Density-matrix bounds for cyclopropenone (C₃H₂O) as its C1–C2 and C1–C3 bonds stretch, (8e, 8o)

The model geometry is planar C2v, with these bond lengths in Å: C1–O 1.19; C1–C2, C1–C3 1.43; C2–C3 1.35; C2–H1, C3–H2 1.07. Angle: H1–C2–C1 153°. From there C1–C2 and C1–C3 are set to r = 1.3, 1.43, 1.6, 1.7, 1.9, 2 and 2.2 Å, with the other exactly given coordinates fixed. At each point H is the Coulomb Hamiltonian of 8 electrons in the 8 natural orbitals of a ¹A₁ CASSCF/cc-pVDZ solution, with 10 inner orbitals (7 a₁, 3 b₂) kept full. This finite model is defined by its integrals in double precision, and its lower bounds say nothing about the continuum.

Orbitals at 1.43 Å (C2v labels; main atomic weights):
1 (a₁): σ(C1–C2, C1–C3); C2/C3 2p 54%, C1 2s 23%
2 (b₂): mixed; C1 2p 41%, C2/C3 2p 39%
3 (b₁): π(C1–O); O 2p 48%, C1 2p 39%
4 (b₁): π(C2–C3); C2/C3 2p 75%, O 2p 24%
5 (a₂): π*(C2–C3); C2/C3 2p 99%
6 (b₁): π*(C–O, C–C); C1 2p 58%, O 2p 27%
7 (a₁): σ*(C1–C2, C1–C3); C1 2s 40%, C2/C3 2p 23%, C2/C3 2s 21%
8 (b₂): σ*(C1–C2, C1–C3); C1 2p 45%, C2/C3 2p 34%

E(r) is H's lowest singlet eigenvalue, in millihartree (mEh) from −189.546 hartree. The correlation energy will mean its depth below the restricted Hartree–Fock solution of H that is reached from Φ, the closed-shell determinant of these orbitals with most weight in that state. How do the lower bounds hold up along this path, and do MP2 or coupled cluster fall below them?

Energy bounds are rounded outwards (lower ones down, upper ones up), and MP2, CCSD and CCSD(T) energies towards E. The bounds' gaps, and the percentages that follow, come from the printed numbers.

⟨H⟩ is linear in the one- and two-electron density matrices (the moments), so its minimum under conditions that every state obeys is a lower bound, here certified in interval arithmetic. The minimizing moments are called the optimum. With annihilators a, occupations n = a†a and their total N, ⟨B†B⟩ ≥ 0 for any linear combination B of monomials aa (D), a†a† (Q) or a†a (G). For aaa (T1) or a†aa (T2), the three-electron terms cancel in ⟨B†B + BB†⟩ ≥ 0. The moments are spin-invariant, and obey the sum rules ⟨X(N − 8)⟩ = ⟨XS_z⟩ = 0 for X = 1 or a†a.

Full CI gives the trial state Ψ (¹A₁), which is numerically exact, so the gaps below are the lower bounds' own slack.
r | natural occupations | weight of Φ | correlation energy | E ≤
1.3 Å | 1.99 1.98 1.97 1.94 0.05 0.04 0.02 0.02 | 0.94 | 88.6 | −62.517
1.43 Å | 1.98 1.97 1.96 1.93 0.06 0.05 0.03 0.02 | 0.92 | 102 | −102.638
1.6 Å | 1.97 1.95 1.95 1.92 0.07 0.06 0.05 0.04 | 0.90 | 122 | −86.250
1.7 Å | 1.96 1.94 1.93 1.92 0.08 0.07 0.07 0.05 | 0.88 | 134 | −61.365
1.9 Å | 1.94 1.93 1.90 1.85 0.14 0.09 0.07 0.07 | 0.82 | 160 | −4.917
2 Å | 1.93 1.92 1.89 1.75 0.25 0.10 0.08 0.07 | 0.77 | 176 | 19.79
2.2 Å | 1.95 1.94 1.88 1.41 0.59 0.12 0.06 0.05 | 0.62 | 192 | 25.728

Lower bounds, with each gap as a share of the correlation energy:
r | DQ | DQG | DQG+T1 | DQG+T1+T2
1.3 Å | −341 (314%) | −78.56 (18%) | −67.71 (5.9%) | −62.825 (0.35%)
1.43 Å | −539 (428%) | −120.56 (18%) | −108.47 (5.7%) | −103.123 (0.48%)
1.6 Å | −898 (665%) | −106.5 (17%) | −93.22 (5.7%) | −87.103 (0.70%)
1.7 Å | −1118 (789%) | −83.0 (16%) | −69.27 (5.9%) | −62.517 (0.86%)
1.9 Å | −1440 (897%) | −29.8 (16%) | −15.17 (6.4%) | −6.797 (1.2%)
2 Å | −1558 (896%) | −7.6 (16%) | 8.40 (6.5%) | 17.59 (1.3%)
2.2 Å | −1668 (882%) | 1.7 (13%) | 17.38 (4.3%) | 24.378 (0.70%)
mean seconds | 0.1 | 0.2 | 0.5 | 2.6

Next is the DQG optimum, uncertified. An eigenvalue is the least value of a condition's mean square over B with coefficients of norm 1 (– if above −10⁻⁵).
r | DQG gap | largest difference from Ψ's occupations | T1 eigenvalue | T2 eigenvalue | gap closed by T1
1.3 Å | 16.043 | 0.0080 | −0.0094 | −0.020 | 68%
1.43 Å | 17.922 | 0.011 | −0.012 | −0.025 | 67%
1.6 Å | 20.25 | 0.012 | −0.015 | −0.029 | 66%
1.7 Å | 21.635 | 0.016 | −0.017 | −0.031 | 63%
1.9 Å | 24.883 | 0.033 | −0.025 | −0.040 | 59%
2 Å | 27.39 | 0.053 | −0.026 | −0.042 | 58%
2.2 Å | 24.028 | 0.11 | −0.030 | −0.044 | 65%

At 1.43 Å, Ψ has the leading weights |22220000⟩ 0.921, |22202000⟩ 0.019, |22020200⟩ 0.011 (digits are occupations of that point's natural orbitals, in order). The DQG optimum violates T1, for example on orbitals 4 [π(C2–C3)], 5 [π*(C2–C3)] and 6 [π*(C–O, C–C)]. Take B₁ = a₆↓a₆↑a₅↑ and B₂ = a₅↑a₄↓a₄↑ (braces are anticommutators).
rounded mean of | Ψ | DQG
{B₁†, B₁} = n₅↑n₆↑n₆↓ + (1−n₅↑)(1−n₆↑)(1−n₆↓) = 1 − n₅↑ − n₆↑ − n₆↓ + n₅↑n₆↑ + n₅↑n₆↓ + n₆↑n₆↓ | 0.942 | 0.968
{B₂†, B₂} = n₄↑n₄↓n₅↑ + (1−n₄↑)(1−n₄↓)(1−n₅↑) | 0.005 | 0.001
{B₁†, B₂} = [n₅↑ + (1−n₅↑)]a†₆↑a†₆↓a₄↓a₄↑ = a†₆↑a†₆↓a₄↓a₄↑ | −0.061 | −0.080
In the last column the cross term's size exceeds the Cauchy–Schwarz limit √(0.968×0.001) = 0.031. For B = B₁ + 8B₂, ⟨B†B + BB†⟩ = 0.968 + 64×0.001 − 16×0.080 = −0.248, against 0.286 in Ψ. Alone, this 2×2 block gives E ≥ −120.29, closing 1.5% of the gap.

That optimum also violates T2, for example on orbitals 4 [π(C2–C3)], 5 [π*(C2–C3)] and 6 [π*(C–O, C–C)]. Take B₁ = a†₄↓a₆↓a₅↑, B₂ = a†₅↓a₆↓a₄↑ and B₃ = a†₆↑a₅↑a₄↑.
rounded mean of | Ψ | DQG
{B₁†, B₁} = (1−n₄↓)n₅↑n₆↓ + n₄↓(1−n₅↑)(1−n₆↓) = n₄↓ − n₄↓n₅↑ − n₄↓n₆↓ + n₅↑n₆↓ | 0.942 | 0.966
{B₂†, B₂} = n₄↑(1−n₅↓)n₆↓ + (1−n₄↑)n₅↓(1−n₆↓) | 0.040 | 0.023
{B₃†, B₃} = n₄↑n₅↑(1−n₆↑) + (1−n₄↑)(1−n₅↑)n₆↑ | 0.013 | 0.007
{B₁†, B₂} = −[n₆↓ + (1−n₆↓)]a†₅↑a†₅↓a₄↓a₄↑ = −a†₅↑a†₅↓a₄↓a₄↑ | 0.136 | 0.147
{B₁†, B₃} = −[n₅↑ + (1−n₅↑)]a†₆↑a†₆↓a₄↓a₄↑ = −a†₆↑a†₆↓a₄↓a₄↑ | 0.061 | 0.080
{B₂†, B₃} = [n₄↑ + (1−n₄↑)]a†₆↑a†₆↓a₅↓a₅↑ = a†₆↑a†₆↓a₅↓a₅↑ | 0.004 | 0.006
For B = B₁ − 4B₂ − 4B₃, the last column gives ⟨B†B + BB†⟩ = 0.966 + 16×0.023 + 16×0.007 − 8×0.147 − 8×0.080 + 32×0.006 = −0.178, against 0.342 in Ψ. Alone, this 3×3 block gives E ≥ −120.43, closing 0.7% of the gap.

At 2 Å, where the DQG gap is largest in mEh, Ψ has the leading weights |22220000⟩ 0.765, |22202000⟩ 0.068, |21211010⟩ 0.041. The DQG optimum violates T2, for example on orbitals 3 [π(C2–C3)], 4 [mixed], 5 [σ*(C1–C2, C1–C3)] and 6 [π*(C2–C3)]. Take B₁ = a†₅↓a₆↑a₄↑ and B₂ = a†₆↓a₆↑a₃↑.
rounded mean of | Ψ | DQG
{B₁†, B₁} = n₄↑(1−n₅↓)n₆↑ + (1−n₄↑)n₅↓(1−n₆↑) = n₅↓ − n₄↑n₅↓ + n₄↑n₆↑ − n₅↓n₆↑ | 0.118 | 0.109
{B₂†, B₂} = n₃↑n₆↑(1−n₆↓) + (1−n₃↑)(1−n₆↑)n₆↓ | 0.012 | 0.001
{B₁†, B₂} = −[n₆↑ + (1−n₆↑)]a†₄↑a†₆↓a₅↓a₃↑ = −a†₄↑a†₆↓a₅↓a₃↑ | 0.034 | 0.043
In the last column the cross term's size exceeds the Cauchy–Schwarz limit √(0.109×0.001) = 0.010. For B = B₁ − 2B₂, ⟨B†B + BB†⟩ = 0.109 + 4×0.001 − 4×0.043 = −0.059, against 0.030 in Ψ. Alone, this 2×2 block gives E ≥ −6.7, closing 3.3% of the gap.

That optimum also violates T1, for example on orbitals 3 [π(C2–C3)], 4 [mixed] and 6 [π*(C2–C3)]. For B = a₆↑a₄↑a₃↑, {B†, B} = n₃↑n₄↑n₆↑ + (1−n₃↑)(1−n₄↑)(1−n₆↑) = 1 − n₃↑ − n₄↑ − n₆↑ + n₃↑n₄↑ + n₃↑n₆↑ + n₄↑n₆↑ has the mean 0.002 in Ψ, but −0.011 in that optimum. Alone, this inequality gives E ≥ −7.1, closing 1.8% of the gap.

At 2.2 Å, Ψ has the leading weights |22220000⟩ 0.619, |22202000⟩ 0.235, |22111100⟩ 0.034. The DQG optimum violates T1, for example on orbitals 3 [π(C2–C3)], 6 [π*(C2–C3)] and 7 [π*(C1–O)]. Take B₁ = a₇↑a₆↓a₆↑ and B₂ = a₇↑a₃↓a₃↑.
rounded mean of | Ψ | DQG
{B₁†, B₁} = n₆↑n₆↓n₇↑ + (1−n₆↑)(1−n₆↓)(1−n₇↑) = 1 − n₆↑ − n₆↓ − n₇↑ + n₆↑n₆↓ + n₆↑n₇↑ + n₆↓n₇↑ | 0.891 | 0.939
{B₂†, B₂} = n₃↑n₃↓n₇↑ + (1−n₃↑)(1−n₃↓)(1−n₇↑) | 0.067 | 0.031
{B₁†, B₂} = [n₇↑ + (1−n₇↑)]a†₆↑a†₆↓a₃↓a₃↑ = a†₆↑a†₆↓a₃↓a₃↑ | −0.191 | −0.201
In the last column the cross term's size exceeds the Cauchy–Schwarz limit √(0.939×0.031) = 0.171. For B = B₁ + 4B₂, ⟨B†B + BB†⟩ = 0.939 + 16×0.031 − 8×0.201 = −0.173, against 0.435 in Ψ. Alone, this 2×2 block gains next to nothing.

MP2, CCSD (iterated from the CISD amplitudes) and CCSD(T) are floating-point values for the same H, on the restricted Hartree–Fock solution that Φ relaxes to.
r | HOMO–LUMO gap (hartree) | MP2 | CCSD | CCSD(T)
1.3 Å | 0.60 | −37.9 | −61.09 | −62.13
1.43 Å | 0.62 | −73.0 | −100.89 | −102.17
1.6 Å | 0.62 | −49.2 | −84.2 | −85.65
1.7 Å | 0.62 | −19.3 | −59.1 | −60.64
1.9 Å | 0.50 | 49.1 | −1.8 | −3.84
2 Å | 0.41 | 83.1 | 23.5 | 20.69
2.2 Å | 0.33 | 90.6 | 27.45 | 26.52
All the values shown lie above the upper bounds, and so above E.

One point's lower bound and another's upper bound enclose E(2.2 Å) − E(1.43 Å), which the trial energies put at 128.366.
conditions | at least | at most | width over that
DQG | 1.7 − (−102.638) = 104.338 | 25.728 − (−120.56) = 146.288 | 33%
DQG+T1 | 17.38 − (−102.638) = 120.018 | 25.728 − (−108.47) = 134.198 | 11%
DQG+T1+T2 | 24.378 − (−102.638) = 127.016 | 25.728 − (−103.123) = 128.851 | 1.4%
DQG+T1 proves that 1.43 Å is the lowest of these points in this orbital space, whereas DQG cannot rule out 1.6 Å.